Raising a lower bound a few Pauli strings at a time: one C–H σ bond and one C–N π bond of the cation [CH2+]N with its C–H4 bond stretched to 1.90 Å

The cation CH₄N⁺ (SMILES [CH2+]N), with its C–H4 bond stretched from 1.09 to 1.90 Å. Bond lengths in Å: C–N 1.26. We keep 4 electrons in 4 localized RHF/cc-pVDZ orbitals, and freeze the other 12. Filled in the mean field: 1 = π(C–N), 2 = σ(C–H4). Empty: 3 = σ*(C–H4), 4 = π*(C–N).

We keep only the states in which each of the orbital pairs (1, 4) and (2, 3) holds one up and one down electron. Each electron is then a qubit, which is 0 in the first orbital of its pair and 1 in the second. Qubits 1 and 2 are the pairs' up electrons, and 3 and 4 their down electrons. Leaving out states can only raise the energy, so a lower bound for these qubits is not one for the whole active space. In Pauli strings, with rounded coefficients in millihartree and without its constant or any very small terms, H is defined as the average of this sum and its image under the exchange of qubits 1 ↔ 3 and 2 ↔ 4:
96 X1 − 415 Z1 − 9 X2 − 313 Z2 + 50 X1X2 + 7 X1Z2 − 28 Z1X2 − 4 Z1Z2 + 130 X1X3 − 117 X1Z3 + 34 Z1Z3 + 70 X1X4 + 14 X1Z4 − 44 Z1X4 − 8 Z1Z4 + 161 X2X4 + 81 X2Z4 + 19 Z2Z4

E₀ is the lowest eigenvalue of this H. Its energy is linear in the moments, the expectation values of Pauli strings. As H is real, we can take the state to be real, so that strings with an odd number of Y's have moment zero. We also average the state over the exchange, so that a string and its image have the same moment. Minimizing ⟨H⟩ over all values of the moments that meet a chosen set of necessary conditions is a semidefinite program, and gives a lower bound (the moment or sum-of-squares hierarchy, or bootstrap).

The conditions that we impose are:
- Box bounds: every moment is within ±1.
- The square O†O has ⟨O†O⟩ ≥ 0 for every real combination O of the operators in a chosen basis, so that their moment matrix ⟨A†B⟩ is positive semidefinite. The basis can hold 1 and any string, times i if it has an odd number of Y's. Products follow from X² = Y² = Z² = 1, XY = iZ, YZ = iX and ZX = iY. A moment enters the program when it first appears in H or in a condition, so a larger basis can bring new unknowns. So we test a candidate on the known part of its matrix, leaving out the operators whose products with it are new moments.

This H is small enough to diagonalize, so we do that first. To make a trial state, we take the main kets of the exact lowest state, and optimize and round their amplitudes. This trial state, which we don't normalize, gives an upper bound. Its kets give the qubits in order, with Z = 1 on 0 and Z = −1 on 1.
ψ = 100|0000⟩ − 24|0101⟩ − 16|1010⟩ − 5|0100⟩ − 5|0001⟩ + 4|1000⟩ + 4|0010⟩ − 4|0110⟩ − 4|1001⟩ + 4|1111⟩ + 2|1110⟩ + 2|1011⟩
Its energy is U ≈ −749.509, and its correlation energy, counted from its first ket, is 63. By the gap we mean U minus the lower bound, and by a gain or loss a rise or fall of the lower bound. We also use E₀ to judge our progress and decide when to stop.

We start with these operators in the basis:
Basis: 1
The bound is then −1600.

At each step we look for single operators or small groups that would rule out the current minimizer, and shortlist them, mainly by cheap estimates that use ψ. We try each candidate by solving again, and keep the one that raises the bound most per operator. Those that we show or work through are picked afterwards: the winner, and a sample that favours large gains and violations. Choices are made before rounding, and ties or very near ties are broken arbitrarily. Gains, losses and computed bounds follow from the rounded gaps, so a very small gain or loss shows as zero. Moments, matrix entries, weights and other diagnostics are each rounded from unrounded values, so they can disagree in the last digits, or show as zero when small. Numbers are computed in floating point unless they are called proved. Proved bounds are rounded outwards, and the windows between them come from the printed numbers, as do percentages. By the minimizer we mean the optimal moments, taken near their analytic centre if they aren't unique.

In tables, O combines the new operators, and perhaps some already in the basis, so that its square has a negative average at the minimizer.

Steps 1 and 2, showing only what we keep:
step | gap | add | O | ⟨O†O⟩ | in ψ | gain
1 | 850 | X1, Z3 | X1 − Z3 + 1 | −3.0 | 1.1 | 191
2 | 659 | iX1Y3 | Z3 + 0.7 iX1Y3 − 0.7 | −0.80 | 0.23 | 113

The dual solution is a certificate: it writes ⟨H⟩ as the bound plus nonnegative terms, such as weighted squares. A term's slack is its value in ψ, so the slacks add up to the gap and show where the bound, or ψ, falls short. In a tight certificate, an operator's square can therefore have a large weight only if the operator nearly annihilates ψ. A certificate's split into squares isn't unique, so squares that we quote in different places can come from different splits.

Step 3. The gap is 546. We try 50 candidates, and show 9.
Terms with most slack, taking at most one from each block: 161(1 + ⟨X2X4⟩) has 90; 81(1 + ⟨X2Z4⟩) has 71.
The off-diagonal moments that lower the minimizer's energy most, relative to ψ, are ⟨X2X4⟩ = −1 (−0.44 in ψ; coefficient 161 in ⟨H⟩, counting every term with this moment), ⟨X2Z4⟩ = −1 (−0.12 in ψ; coefficient 81 in ⟨H⟩), ⟨X1Z3⟩ = 0.68 (0.09 in ψ; coefficient −117 in ⟨H⟩) and ⟨X1X4⟩ = −1 (−0.08 in ψ; coefficient 70 in ⟨H⟩).
add | O | ⟨O†O⟩ | in ψ | gain
Z1, X2, X4 | Z1 − X2 + Z3 − X4 | −8.0 | 5.6 | 234
X2, Z4, X1X2X4 | X1 + X2 + 0.8 Z4 + 0.8 X1X2X4 | −5.1 | 2.4 | 219
Z1X2 | Z1X2 + 0.5 X1 − 1.1 | −0.34 | 2.5 | 2
X1Z3 | X1Z3 − 0.9 X1 − 0.5 iX1Y3 | −0.19 | 0.30 | 6
Z1Z3 | Z3 − Z1Z3 − 1 | −2.8 | 1.2 | 71
iY1Z4 | X1 + 0.8 iY1Z4 − 0.6 Z3 | −0.41 | 0.55 | 7
X1X2Z3 | X1X2Z3 − 0.9 X1 + 0.9 Z3 | −2.1 | 2.6 | 84
X1X3Z4 | X1X3Z4 + 0.7 X1 + 0.7 iX1Y3 | −0.82 | 0.90 | 4
X1Z3X4 | X1Z3X4 − 0.9 X1 + 0.9 Z3 | −2.1 | 2.5 | 75
We keep X1X2Z3.

Step 4. The gap is 462. We try 51 candidates, and show 10.
The minimizer has ⟨X1X4⟩ = −0.64 (−0.08 in ψ; coefficient 70 in ⟨H⟩), ⟨X1X2Z3⟩ = −0.69 (0.00 in ψ; coefficient 0 in ⟨H⟩), ⟨Z1⟩ = 0.95 and ⟨X1X3⟩ = −0.23. For O = Z3 − X2X3 + 0.7 iX1Y3 − 1.2,
⟨O†O⟩ = 3.93 + 1.4⟨X1X3⟩ − 2.4⟨Z1⟩ + 1.4⟨X1X2Z3⟩ + 2.4⟨X1X4⟩ = 3.93 − 0.32 − 2.28 − 0.97 − 1.54 = −1.18, against 1.0 in ψ.
Adding X2X3 would bring in the new moment ⟨X1X2X3⟩. It gains 30.
Other candidates:
add | O | ⟨O†O⟩ | in ψ | gain
Z1 | Z1 + Z3 − 1 | −2.8 | 1.2 | 73
X2, X2Z3X4 | X2Z3X4 − 0.9 X2 + 0.9 Z3 | −1.9 | 2.0 | 80
Z1Z3 | Z3 − Z1Z3 − 1 | −2.8 | 1.2 | 77
Z2Z4 | Z2Z4 + 0.7 X1X2Z3 + 1.2 | −0.63 | 5.3 | 8
iX1Y2Z3 | X1X2Z3 + 0.7 iX1Y2Z3 + 0.5 iX1Y3 + 0.5 | −0.74 | 0.68 | 72
X1Z3X4 | X1Z3X4 − 0.9 X1 + 0.9 X1X2Z3 | −1.9 | 2.0 | 82
X1Z3Z4 | X1Z3Z4 + 0.8 X1X2Z3 + 0.7 Z3 + 0.7 iX1Y3 | −3.2 | 2.2 | 36
iX1X2Y3Z4 | iX1X2Y3Z4 + 0.9 iX1Y3 + 0.9 X1X2Z3 | −2.0 | 2.4 | 12
iX1Y2Z3Z4 | X1X2Z3 − 0.7 iX1Y2Z3Z4 + 0.5 iX1Y3 + 0.5 | −0.74 | 3.3 | 17
We keep X1Z3X4. The new certificate has X1Z3X4 in the square of X1X2Z3 + 0.72 X1Z3X4 + 0.26 iX1Y3 − 0.17 X1 + …, with weight 111, and its cross terms with X1Z3X4 supply all of the coefficient −28 of ⟨Z1X2⟩ in ⟨H⟩.

Step 5. The gap is 380. We try 50 candidates, and show 10.
Terms with most slack: the square of X1X2Z3 + 0.7 X1Z3X4 + 0.31 iX1Y3 − 0.22 X1 + … with weight 114 has 114; 81(1 + ⟨X2Z4⟩) has 71; 34(1 + ⟨Z1Z3⟩) has 68.
(a) The minimizer has ⟨X2⟩ = 1 (−0.08 in ψ; coefficient −9 in ⟨H⟩) and ⟨X2X4⟩ = −0.99. For O = X1Z3 − X1X2Z3 − X1Z3X4,
⟨O†O⟩ = 3 − 4⟨X2⟩ + 2⟨X2X4⟩ = 3.00 − 4.00 − 1.98 = −2.98, against 2.4 in ψ.
Adding X1Z3 would constrain ⟨X2⟩, whose box-bound term has slack 10. It gains 16.
(b) The minimizer has ⟨Z2⟩ = 1. For O = X1X2Z3 + 0.7 iX1Y2Z3 + 0.7 X1Z3X4,
⟨O†O⟩ = 1.98 − 1.4⟨Z2⟩ + 1.4⟨X2X4⟩ = 1.98 − 1.40 − 1.39 = −0.81, against 0.12 in ψ.
Adding iX1Y2Z3 would constrain ⟨Z2⟩, whose box-bound term has slack 36. It gains 137.
Gains from other candidates: Z2 and Z4 → 63; X4, Z2X4 and iZ2Y4 → 127; X1X3 → 13; X1Y2Y3 → 12; X1Z2Z3 → 83; X1Z3Z4 → 77; X1X2Z3Z4 → 86; X1Z2Z3X4 → 86.
We keep iX1Y2Z3. To see why iX1Y2Z3 and X1X2Z3 go together, note that iX1Y2Z3|0000⟩ = −X1X2Z3|0000⟩. So this ket of ψ is annihilated by iX1Y2Z3 + X1X2Z3. Its square averages to 0.23 in ψ, against 1.0 for iX1Y2Z3 alone. The new certificate has iX1Y2Z3 in the square of X1X2Z3 + 0.91 iX1Y2Z3 + 0.47 X1Z3X4 + 0.16 iX1Y3 + …, with weight 171.

Step 6. The gap is 243.2. We try 50 candidates, and show 8.
Terms with most slack: 81(1 + ⟨X2Z4⟩) has 71; 34(1 + ⟨Z1Z3⟩) has 68.
(a) The minimizer has ⟨X1Z4⟩ = −1 (0.06 in ψ; coefficient 14 in ⟨H⟩), ⟨X1Z2⟩ = −1 (0.07 in ψ; coefficient 7 in ⟨H⟩), ⟨Z1Z2⟩ = 1, ⟨X1X3⟩ = −0.27 and ⟨X1Z3⟩ = 0.44. For O = X1Z3Z4 − 0.7 X1 + 0.7 Z3 + 0.6 iX1Y3,
⟨O†O⟩ = 2.34 − 1.4⟨Z1Z2⟩ + 1.4⟨X1Z4⟩ + 1.2⟨X1Z2⟩ − 0.98⟨X1Z3⟩ + 0.84⟨X1X3⟩ = 2.34 − 1.40 − 1.40 − 1.20 − 0.43 − 0.23 = −2.32, against 1.0 in ψ.
Adding X1Z3Z4 would bring in the new moment ⟨Z1Z2X3⟩, and constrain ⟨X2Z4⟩, ⟨X1Z4⟩, ⟨X1Z2⟩ and ⟨Z1Z2⟩, whose box-bound terms have slack 71 + 15 + 7 + 1 = 94. It gains 83.0.
(b) The minimizer has ⟨Z1Z3⟩ = −1 (0.99 in ψ) and ⟨Z1⟩ = 0.94. For O = Z1 + Z3 − 1,
⟨O†O⟩ = 3 + 2⟨Z1Z3⟩ − 4⟨Z1⟩ = 3.00 − 2.00 − 3.76 = −2.76, against 1.2 in ψ.
Adding Z1 would bring in the new moments ⟨Y1Y3⟩ and ⟨Y1Y2Z3⟩, and constrain ⟨Z1Z3⟩, whose box-bound term has slack 68. It gains 61.4.
Gains from other candidates: Z2 and Z4 → 54.1; X1X2 → 9.2; Z1Z3 → 70.0; X1Z2Z3 → 44.6; X1X2Z3Z4 → 36.6; iX1Y2Z3Z4 → 32.4.
We keep X1Z3Z4. The new certificate has X1Z3Z4 in the square of X1X2Z3 + 0.86 iX1Y2Z3 + 0.45 X1Z3X4 + 0.38 X1Z3Z4 + …, with weight 107, and its cross terms with X1Z3Z4 supply all of the coefficient 81 of ⟨X2Z4⟩ in ⟨H⟩.

Step 7. The gap is 160.2. We try 50 candidates, and show 11.
Terms with most slack: 34(1 + ⟨Z1Z3⟩) has 68; 19(1 + ⟨Z2Z4⟩) has 38.
(a) The minimizer has ⟨Z1Z3⟩ = −1 (0.99 in ψ) and ⟨Z1⟩ = 0.94. For O = Z1 + Z3 − 1,
⟨O†O⟩ = 3 + 2⟨Z1Z3⟩ − 4⟨Z1⟩ = 3.00 − 2.00 − 3.76 = −2.76, against 1.2 in ψ.
Adding Z1 would bring in the new moments ⟨Y1Y3⟩ and ⟨Y1Y2Z3⟩, and constrain ⟨Z1Z3⟩, whose box-bound term has slack 68. It gains 61.9.
(b) For O = Z3 − Z1Z3 − 1,
⟨O†O⟩ = 3 − 4⟨Z1⟩ + 2⟨Z1Z3⟩ = 3.00 − 3.76 − 2.00 = −2.76, against 1.2 in ψ.
Adding Z1Z3 would bring in the new moment ⟨Y1Y2⟩, and constrain ⟨Z1Z3⟩, whose box-bound term has slack 68. It gains 75.9.
Gains from other candidates: X1Z3 → 33.8; iY1Z3 → 31.5; X1X4 → 10.2; X1Z4 → 25.0; iZ3Y4 → 4.8; Z3Z4 → 19.2; iY1X2Z3 → 17.6; Z1X2X3 → 7.9; X1X2Z3Z4 → 45.8.
We keep Z1Z3. Note that Z1Z3|0000⟩ = Z3|0000⟩. So this ket of ψ is annihilated by Z1Z3 − Z3. Its square averages to 0.11 in ψ, against 1.0 for Z1Z3 alone. The new certificate has Z1Z3 in the square of Z3 − 0.57 Z1Z3 + 0.25 iX1Y3 − 0.38 + …, with weight 80.

Step 8. The gap is 84.3. We try 50 candidates, and show 10.
Off the diagonal, the energy is lowered most by ⟨X1⟩ = −0.37 (0.06 in ψ; coefficient 96 in ⟨H⟩), ⟨Z1X2⟩ = 0.73 (−0.07 in ψ; coefficient −28 in ⟨H⟩) and ⟨X2Z4⟩ = −0.34 (−0.12 in ψ; coefficient 81 in ⟨H⟩).
add | O | ⟨O†O⟩ | in ψ | gain
X1Z3 | X1Z3 − 0.8 X1Z3Z4 − 0.7 X1 − 0.7 X1X2Z3 | −2.5 | 0.73 | 41.2
X1Z3, X1Z2Z3, X1Z2Z3Z4 | X1Z3 − X1Z2Z3 − X1Z3Z4 + X1Z2Z3Z4 | −7.0 | 0.86 | 78.0
iZ1Y3 | Z1Z3 − 0.5 X1Z3X4 + 0.4 iZ1Y3 − 1.1 | −0.12 | 0.41 | 5.9
iY1Z4 | iY1Z4 + 0.9 X1 + 0.9 X1Z3Z4 | −1.7 | 0.68 | 11.2
Z1X2X3 | Z3 − 0.6 Z1X2X3 − 0.4 X1 − 1.2 | −0.21 | 0.58 | 6.3
iY1Z3X4 | X1Z3X4 + 0.7 iY1Z3X4 − 0.6 Z1Z3 + 0.9 | −0.17 | 0.20 | 2.4
X1X2Z3X4 | X1X2Z3X4 − 0.8 X1X2Z3 − 0.8 X1Z3X4 | −1.4 | 2.0 | 10.8
X1X2Z3Z4 | X1X2Z3 + iX1Y2Z3 − X1X2Z3Z4 | −2.5 | 1.4 | 46.6
iX1Y2Z3X4 | iX1Y2Z3 + 0.8 X1X2Z3 − 0.8 iX1Y2Z3X4 | −1.1 | 0.83 | 11.7
iY1X2Z3Z4 | iY1X2Z3Z4 + 0.9 X1X2Z3 + 0.7 X1Z3Z4 | −0.94 | 0.73 | 5.1
We keep X1X2Z3Z4. The new certificate has X1X2Z3Z4 in the square of X1X2Z3 + 0.67 iX1Y2Z3 + 0.36 X1Z3X4 + 0.32 X1Z3Z4 − 0.22 X1X2Z3Z4 + …, with weight 66, and its cross terms with X1X2Z3Z4 supply all of the coefficient −9 of ⟨X2⟩ in ⟨H⟩.

If a square averages to −v at the minimizer, forcing it up to zero should raise the bound by about kv²/2, where k is its stiffness. A new operator often gains more than that, since it allows other squares too. One extra solve gives the stiffness of every square: 1/k = gᵀ(∇²Φ)⁻¹g, where g is the gradient of that average with respect to the independent moments, and Φ = −μ Σ log det is the interior-point solver's barrier, summed over the blocks and scalar inequalities, at the central path's point with μ = gap/200. These estimates can be a poor guide, so we leave them out at steps where box bounds account for much of the gap, and out of a step's table, or its set of worked examples, if that has an estimate far above the gap.

Step 9. The gap is 37.7. We try 50 candidates, and show 10.
Terms with most slack: the square of Z3 − 0.46 X1 + 0.39 iX1Y3 − 0.92 + … with weight 85 has 30.
add | lowest eigenvector of the enlarged matrix | eigenvalue −v | eigenvector's square in ψ | k | kv²/2 | gain
iX1Y2 | 0.7 X1X2Z3 + 0.6 iX1Y2 + 0.2 X1Z3Z4 + 0.2 X1Z3X4 + … | −0.12 | 0.090 | 410 | 3.0 | 1.8
X1Z3 | 0.6 X1Z3 − 0.5 X1 − 0.5 X1Z3Z4 + 0.3 iX1Y3 + … | −0.91 | 0.29 | 190 | 79 | 33.4
iY1Z3 | 0.6 iY1Z3 + 0.5 X1Z3Z4 + 0.5 X1 + 0.3 X1X2Z3 + … | −1.0 | 0.26 | 100 | 50 | 29.0
iZ1Y3 | 0.7 Z1Z3 − 0.4 Z3 + 0.2 iZ1Y3 − 0.4 + … | −0.063 | 0.14 | 2100 | 4.2 | 6.1
X1Z4 | 0.6 X1Z4 − 0.5 X1Z3Z4 − 0.5 X1 + 0.2 X1Z3X4 + … | −0.78 | 0.36 | 260 | 79 | 19.0
Z1Z4 | 0.6 Z1Z4 + 0.5 Z1Z3 − 0.1 X1 − 0.6 + … | −0.73 | 0.28 | 70 | 19 | 8.9
X1Z2Z3 | 0.6 X1Z2Z3 − 0.5 X1 − 0.5 X1Z3Z4 + 0.2 X1Z3X4 + … | −1.1 | 0.34 | 57 | 34 | 14.4
X1X3Z4, iX1Y3Z4 | 0.6 iX1Y3Z4 − 0.5 iX1Y3 + 0.5 X1X3Z4 + 0.3 X1Z3Z4 + … | −0.78 | 0.27 | 93 | 28 | 17.0
iY1X2Z3Z4 | 0.7 iY1X2Z3Z4 + 0.5 X1X2Z3 + 0.5 X1Z3Z4 + 0.1 X1Z3X4 + … | −0.46 | 0.28 | 65 | 6.9 | 5.2
Y1Y2Z3Z4 | 0.6 iX1Y2Z3 − 0.6 Y1Y2Z3Z4 + 0.6 X1X2Z3Z4 + 0.1 iX1Y3 + … | −0.76 | 0.27 | 53 | 15 | 8.5
We keep X1Z3. Note that X1Z3|0000⟩ = X1|0000⟩. So this ket of ψ is annihilated by X1Z3 − X1. Its square averages to 0.11 in ψ, against 1.0 for X1Z3 alone. The new certificate has X1Z3 in the square of Z3 − 0.62 Z1Z3 + 0.59 X1Z3 − 0.48 X1 + 0.34 iX1Y3 + …, with weight 47, and its cross terms with X1Z3 supply 75 of the coefficient 96 of ⟨X1⟩ in ⟨H⟩.

Step 10. The gap is 4.28. We try 50 candidates, and show 8.
Terms with most slack: the square of Z3 − 0.86 Z1Z3 + 0.85 X1X2Z3 + 0.57 iX1Y2Z3 + … with weight 101 has 1.5; 8.0(1 − ⟨Z1Z4⟩) has 1.3.
Off the diagonal, the energy is lowered most by ⟨Z1X2⟩ = 0.06 (−0.07 in ψ; coefficient −28 in ⟨H⟩), ⟨X1X4⟩ = −0.107 (−0.078 in ψ; coefficient 70 in ⟨H⟩), ⟨X1Z3⟩ = 0.106 (0.090 in ψ; coefficient −117 in ⟨H⟩) and ⟨X2X4⟩ = −0.452 (−0.444 in ψ; coefficient 161 in ⟨H⟩).
add | O | ⟨O†O⟩ | in ψ | gain
X4 | X1Z3 − 0.6 X1 − 0.5 X1Z3Z4 + 0.2 X4 − 0.1 iX1Y3 | −0.020 | 0.13 | 0.28
X1X2 | iX1Y2Z3 + 0.6 X1X2 + 0.5 X1X2Z3Z4 | −0.16 | 0.12 | 2.12
Z1Z2 | Z1Z3 − 0.6 Z1Z2 − 0.5 | −0.15 | 0.11 | 1.41
Y1Y3 | X1X2Z3 + 0.8 iX1Y2Z3 + 0.7 Y1Y3 − 0.5 iX1Y3 + 0.4 X1Z3X4 | −0.092 | 0.073 | 0.33
iY1Z3 | iY1Z3 + 0.6 X1Z3Z4 + 0.5 X1 | −0.15 | 0.11 | 1.38
Z1Z4 | Z1Z4 + 0.9 Z1Z3 − 1.7 | −0.43 | 0.32 | 1.82
X1Z2Z3 | X1Z2Z3 − 0.6 X1 − 0.5 X1Z3Z4 | −0.16 | 0.12 | 1.67
iY1X2Z3 | X1X2Z3Z4 + 0.6 iY1X2Z3 + 0.5 iX1Y2Z3 | −0.16 | 0.12 | 1.93
We keep X1X2. The new certificate has X1X2 in the square of Z1Z3 − 0.73 Z3 + 0.63 iX1Y2Z3 + 0.23 X1X2 + …, with weight 28.

Step 11. The gap is 2.159. We try 51 candidates, and show 9.
Terms with most slack: the square of Z3 + 0.83 X1X2Z3 − 0.8 Z1Z3 + 0.54 iX1Y2Z3 + … with weight 122 has 1.3.
add | eigenvector | −v | in ψ | k | kv²/2 | gain
Z4 | 0.6 X1X2Z3Z4 − 0.5 X1X2Z3 − 0.2 Z4 + 0.5 + … | −0.015 | 0.010 | 1800 | 0.20 | 0.462
iY1X4 | 0.6 Z3 − 0.5 iY1X4 − 0.4 X1Z3X4 − 0.3 Z1Z3 + … | −0.014 | 0.0079 | 870 | 0.085 | 0.234
iY1X2Z3 | 0.5 iY1X2Z3 + 0.5 X1X2Z3Z4 + 0.5 X1X2 + 0.5 iX1Y2Z3 + … | −0.046 | 0.0078 | 190 | 0.20 | 0.229
iZ1X2Y3 | 0.4 Z1Z3 − 0.4 X1X2Z3Z4 + 0.09 iZ1X2Y3 − 0.7 + … | −0.0062 | 0.0065 | 11000 | 0.21 | 0.199
Z1Z2Z3 | 0.7 Z1Z3 − 0.6 Z3 − 0.2 iX1Y3 − 0.1 Z1Z2Z3 + … | −0.0048 | 0.0062 | 3100 | 0.036 | 0.099
X1X2Z4 | 0.5 X1X2Z4 − 0.5 X1X2Z3Z4 − 0.4 X1X2 + 0.4 X1X2Z3 + … | −0.049 | 0.0084 | 84 | 0.10 | 0.306
iX1Y2Z4 | 0.5 X1X2Z3Z4 + 0.5 iX1Y2Z3 + 0.5 iX1Y2Z4 + 0.5 X1X2 + … | −0.042 | 0.0034 | 250 | 0.22 | 0.170
iX1Z3Y4 | 0.5 iX1Z3Y4 + 0.5 X1Z3X4 + 0.3 X1X2 + 0.3 X1 + … | −0.024 | 0.024 | 62 | 0.018 | 0.397
X1Z2Z3X4 | 0.5 Z3 + 0.5 X1Z2Z3X4 − 0.5 Z1Z3 − 0.4 X1Z3X4 + … | −0.019 | 0.0049 | 84 | 0.015 | 0.021
We keep Z4.

Step 12. The gap is 1.697. We try 50 candidates, and show 7.
add | eigenvector | −v | in ψ | k | kv²/2 | gain
Z2 | 0.6 Z3 − 0.5 Z1Z3 − 0.4 Z2 + 0.4 Z4 + … | −0.012 | 0.0063 | 680 | 0.049 | 0.073
X1X4 | 0.6 X1X2Z3 + 0.5 Z3 + 0.3 iX1Y2Z3 + 0.3 X1X4 + … | −0.016 | 0.011 | 580 | 0.074 | 0.381
iY1X4 | 0.6 Z3 − 0.4 iY1X4 − 0.4 Z1Z3 − 0.4 X1Z3X4 + … | −0.012 | 0.0045 | 2300 | 0.17 | 0.267
X2X3 | 0.6 iX1Y2Z3 + 0.6 X1X2 + 0.2 X2X3 + 0.3 + … | −0.013 | 0.0063 | 860 | 0.073 | 0.148
Z3Z4 | 0.5 Z4 − 0.5 Z3Z4 + 0.3 Z3 − 0.6 + … | −0.029 | 0.0089 | 370 | 0.16 | 0.172
Y1Y2Z3 | 0.6 X1X2Z3 + 0.6 iX1Y2Z3 + 0.2 X1Z3X4 − 0.2 Y1Y2Z3 + … | −0.0034 | 0.0040 | 4700 | 0.027 | 0.115
Z1Z3Z4 | 0.5 Z4 − 0.5 Z1Z3Z4 + 0.3 Z1Z3 − 0.5 + … | −0.035 | 0.0009 | 320 | 0.20 | 0.172
We keep X1X4.

Step 13. The gap is 1.316. We try 50 candidates, and show 6.
Terms with most slack: the square of X1X2Z3 + 0.89 Z3 + 0.64 iX1Y2Z3 − 0.63 Z1Z3 + … with weight 118 has 0.83.
add | eigenvector | −v | in ψ | k | kv²/2 | gain
iY3 | 0.6 X1 − 0.5 X1Z3 + 0.3 Z1Z3 − 0.2 iY3 + … | −0.0054 | 0.0090 | 1300 | 0.019 | 0.064
X2Z3, iY2Z3Z4 | 0.5 X1X2Z3Z4 + 0.5 iX1Y2Z3 − 0.5 X2Z3 − 0.5 iY2Z3Z4 + … | −0.094 | 0.0094 | 10 | 0.044 | 0.043
iX1Y3Z4 | 0.5 X1X2Z3 + 0.4 iX1Y3Z4 − 0.4 iX1Y3 + 0.4 X1Z3 + … | −0.052 | 0.050 | 23 | 0.031 | 0.126
iX2Y3Z4 | 0.6 Z3 + 0.3 X1X2Z3Z4 + 0.2 iX2Y3Z4 − 0.5 + … | −0.012 | 0.014 | 360 | 0.026 | 0.031
iX2Z3Y4 | 0.5 Z4 − 0.4 X1X2 + 0.3 X1X2Z3 + 0.3 iX2Z3Y4 + … | −0.016 | 0.017 | 340 | 0.044 | 0.188
iX1X2Z3Y4 | 0.5 X1Z3Z4 − 0.4 X1Z3 + 0.3 iX1Y2Z3 + 0.3 iX1X2Z3Y4 + … | −0.013 | 0.012 | 500 | 0.042 | 0.124
We keep iX2Z3Y4.

Step 14. The gap is 1.128. We try 50 candidates, and show 6.
add | eigenvector | −v | in ψ | k | kv²/2 | gain
Z2 | 0.7 Z3 − 0.5 Z1Z3 + 0.3 Z2 − 0.2 Z4 + … | −0.0017 | 0.0030 | 4700 | 0.007 | 0.014
iZ1X2Y3 | 0.6 Z1Z3 − 0.4 X1X2Z3 + 0.4 X1X2Z3Z4 + 0.05 iZ1X2Y3 + … | −0.0010 | 0.0030 | 68000 | 0.034 | 0.043
X1X2Z4 | 0.4 X1X2 − 0.4 X1X2Z4 + 0.4 X1X2Z3 − 0.4 X1X2Z3Z4 + … | −0.0071 | 0.0018 | 2100 | 0.053 | 0.057
X1X2Z3X4 | 0.6 Z1Z3 − 0.4 Z3 + 0.4 X1Z3Z4 − 0.2 X1X2Z3X4 + … | −0.0082 | 0.0038 | 410 | 0.014 | 0.080
Y1X2Y3X4 | 0.6 X1X2Z3 − 0.4 X1X2Z3Z4 + 0.3 Z3 + 0.07 Y1X2Y3X4 + … | −0.0019 | 0.0022 | 15000 | 0.027 | 0.095
iY1Z2Z3X4 | 0.5 Z1Z3 + 0.5 iY1Z2Z3X4 + 0.4 X1X4 − 0.4 Z3 + … | −0.010 | 0.0071 | 230 | 0.012 | 0.019
We keep Y1X2Y3X4.

Step 15. The gap is 1.033. We try 50 candidates, and show 8.
add | eigenvector | −v | in ψ | k | kv²/2 | gain
Z1 | 0.5 Z3 − 0.4 Z1 − 0.4 X1X2Z3Z4 + 0.3 X1X2Z3 + … | −0.0052 | 0.0032 | 4000 | 0.054 | 0.088
X2Z3, iY2Z3Z4 | 0.5 iX1Y2Z3 + 0.5 X1X2Z3Z4 + 0.5 X2Z3 + 0.5 iY2Z3Z4 + … | −0.046 | 0.0009 | 8.9 | 0.009 | 0.019
X1X2Z4 | 0.4 X1X2Z3 − 0.4 X1X2Z4 + 0.4 X1X2 − 0.3 X1X2Z3Z4 + … | −0.0056 | 0.0018 | 2800 | 0.044 | 0.055
X1X2X3X4 | 0.5 Z1Z3 − 0.5 Y1X2Y3X4 − 0.5 X1X2X3X4 − 0.5 + … | −0.044 | 0.0059 | 18 | 0.017 | 0.092
iX1X2X3Y4 | 0.5 Y1X2Y3X4 − 0.5 iX1X2X3Y4 − 0.3 Z1Z3 + 0.5 + … | −0.031 | 0.0069 | 49 | 0.024 | 0.046
X1X2Z3X4 | 0.5 Z1Z3 − 0.4 Z3 − 0.4 X1Z3 − 0.2 X1X2Z3X4 + … | −0.010 | 0.0080 | 220 | 0.011 | 0.104
iY1X2Y3Y4 | 0.5 Z1Z3 − 0.5 Y1X2Y3X4 − 0.5 iY1X2Y3Y4 − 0.3 Z4 + … | −0.018 | 0.012 | 50 | 0.008 | 0.008
iY1X2Z3X4 | 0.5 Z3 − 0.4 Z1Z3 − 0.4 X1Z3Z4 − 0.2 iY1X2Z3X4 + … | −0.0080 | 0.0068 | 540 | 0.017 | 0.126
We keep iY1X2Z3X4.

Step 16. The gap is 0.907. We try 50 candidates, and show 9.
Terms with most slack: the square of Z3 + 0.8 X1X2Z3 − 0.68 Z1Z3 + 0.57 iX1Y2Z3 + … with weight 130 has 0.54.
add | eigenvector | −v | in ψ | k | kv²/2 | gain
iY1 | 0.6 iY1 + 0.5 X1X2Z3 + 0.3 iX1Y2Z3 + 0.3 X1Z3 + … | −0.032 | 0.0053 | 33 | 0.017 | 0.033
Y1Y2 | 0.7 X1X2Z3 + 0.3 Y1Y2 + 0.3 X1Z3X4 + 0.3 iX1Y2Z3 + … | −0.0025 | 0.0026 | 4600 | 0.014 | 0.028
Z3Z4 | 0.5 X1X2Z3 − 0.5 Z3Z4 − 0.4 X1X2Z3Z4 + 0.3 Z3 + … | −0.0071 | 0.0024 | 1100 | 0.028 | 0.047
iX1X2Y3 | 0.5 Z1Z3 − 0.5 X1X2Z3Z4 − 0.4 Z4 + 0.05 iX1X2Y3 + … | −0.0025 | 0.0047 | 4500 | 0.014 | 0.080
iY1X2X3 | 0.7 Z1Z3 − 0.4 Z4 + 0.04 iY1X2X3 − 0.4 + … | −0.0017 | 0.0037 | 22000 | 0.032 | 0.081
iX1X2Y4 | 0.5 iX1X2Y4 − 0.5 iY1X2Z3X4 + 0.4 Z1Z3 − 0.3 Z4 + … | −0.041 | 0.012 | 16 | 0.013 | 0.035
Z1Z3Z4 | 0.6 Z1Z3Z4 + 0.4 Z1Z3 − 0.3 Z4 − 0.5 + … | −0.0071 | 0.0018 | 2300 | 0.058 | 0.063
X1X2Z3X4 | 0.4 Z4 + 0.4 X1X2Z3X4 + 0.3 X1Z3 − 0.5 + … | −0.011 | 0.0075 | 40 | 0.002 | 0.052
Z1Z2Z3X4 | 0.7 Z1Z3 − 0.5 Z4 − 0.3 Z3 + 0.06 Z1Z2Z3X4 + … | −0.0019 | 0.0023 | 7400 | 0.013 | 0.055
We keep iY1X2X3.

Step 17. The gap is 0.826. We try 51 candidates, and show 9.
add | eigenvector | −v | in ψ | k | kv²/2 | gain
X2, Z1X2Z3 | 0.5 X2 − 0.5 Z1X2Z3 − 0.5 Z1Z3 + 0.5 + … | −0.052 | 0.0019 | 39 | 0.053 | 0.053
X4, iZ2Y4 | 0.6 Z1Z3 − 0.5 iZ2Y4 − 0.4 X4 − 0.4 Z4 + … | −0.023 | 0.0030 | 140 | 0.037 | 0.109
X4, Z1Z3X4 | 0.5 Z1Z3 − 0.5 X4 + 0.5 Z1Z3X4 − 0.4 + … | −0.044 | 0.0026 | 44 | 0.043 | 0.132
iY1Z4 | 0.6 iY1Z4 + 0.5 X1X2Z3Z4 + 0.4 iX1Y2Z3 + 0.4 X1Z3 + … | −0.030 | 0.0030 | 110 | 0.050 | 0.054
iX1X2Y3 | 0.5 iX1X2Y3 − 0.5 iY1X2X3 − 0.5 X1X2Z3Z4 − 0.3 iX1Y2Z3 + … | −0.028 | 0.0028 | 31 | 0.012 | 0.058
X1X2X4 | 0.5 X1X2X4 + 0.5 iY1X2Z3X4 − 0.3 Z3 + 0.3 Z4 + … | −0.044 | 0.013 | 24 | 0.023 | 0.026
iX1X2Y4 | 0.5 iX1X2Y4 − 0.5 iY1X2Z3X4 + 0.4 Z1Z3 − 0.4 Z4 + … | −0.052 | 0.014 | 15 | 0.020 | 0.036
X1X2X3X4 | 0.5 Z1Z3 − 0.5 X1X2X3X4 − 0.4 Y1X2Y3X4 − 0.4 + … | −0.020 | 0.0041 | 73 | 0.015 | 0.076
iY1Y2Y3X4 | 0.5 Y1X2Y3X4 + 0.5 iY1Y2Y3X4 − 0.3 X1Z3 + 0.3 + … | −0.025 | 0.014 | 81 | 0.025 | 0.061
We keep X1X2X3X4.

With 18 operators added, the bound is −750.259 and the gap is 0.750. We stop here, because little is left to gain in this way.

Putting every allowed operator into the basis would leave a gap of 0.517.

To see which of the first 16 choices still matter, we take each out of the final basis in turn:
operators | gain when added | loss if removed now
X1, Z3 | 191 | 255.8
iX1Y3 | 113 | 116.4
X1X2Z3 | 84 | 52.4
X1Z3X4 | 82 | 43.5
iX1Y2Z3 | 137 | 41.5
X1Z3Z4 | 83.0 | 30.8
Z1Z3 | 75.9 | 50.8
X1X2Z3Z4 | 46.6 | 38.6
X1Z3 | 33.4 | 17.17
X1X2 | 2.12 | 1.725
Z4 | 0.462 | 0.348
X1X4 | 0.381 | 0.391
iX2Z3Y4 | 0.188 | 0.178
Y1X2Y3X4 | 0.095 | 0.237
iY1X2Z3X4 | 0.126 | 0.154
iY1X2X3 | 0.081 | 0.084

The sum-of-squares certificate for the conditions that we chose, rounded to rational numbers and verified in exact arithmetic, proves E₀ ≥ −750.260. These are some of its main squares:
weight | operator | slack
210 | Z3 − 0.62 Z1Z3 + 0.31 iX1Y3 − 0.31 + … | 0.32
171 | X1X2Z3 + 0.64 iX1Y2Z3 + 0.45 X1Z3X4 − 0.22 X1X2Z3Z4 + … | 0.31
23 | Z1Z3 + 0.79 iX1Y2Z3 + 0.62 X1Z3 − 0.9 + … | 0.09
5.9 | X1X2Z3Z4 + 0.79 X1Z3 + 0.69 iX1Y2Z3 − 0.56 X1Z3Z4 + … | 0.03
Note that Z3|0000⟩ = Z1Z3|0000⟩. So this ket of ψ is annihilated by Z3 − Z1Z3. Its square averages to 0.11 in ψ, against 1.0 for Z3 alone.

With the trial state, we have proved −750.260 ≤ E₀ ≤ −749.509, a window of 0.751, or 1.2% of ψ's correlation energy. Our earlier diagonalization gave E₀ ≈ −750.026, so the lower bound is off by 0.234 and the upper by 0.517.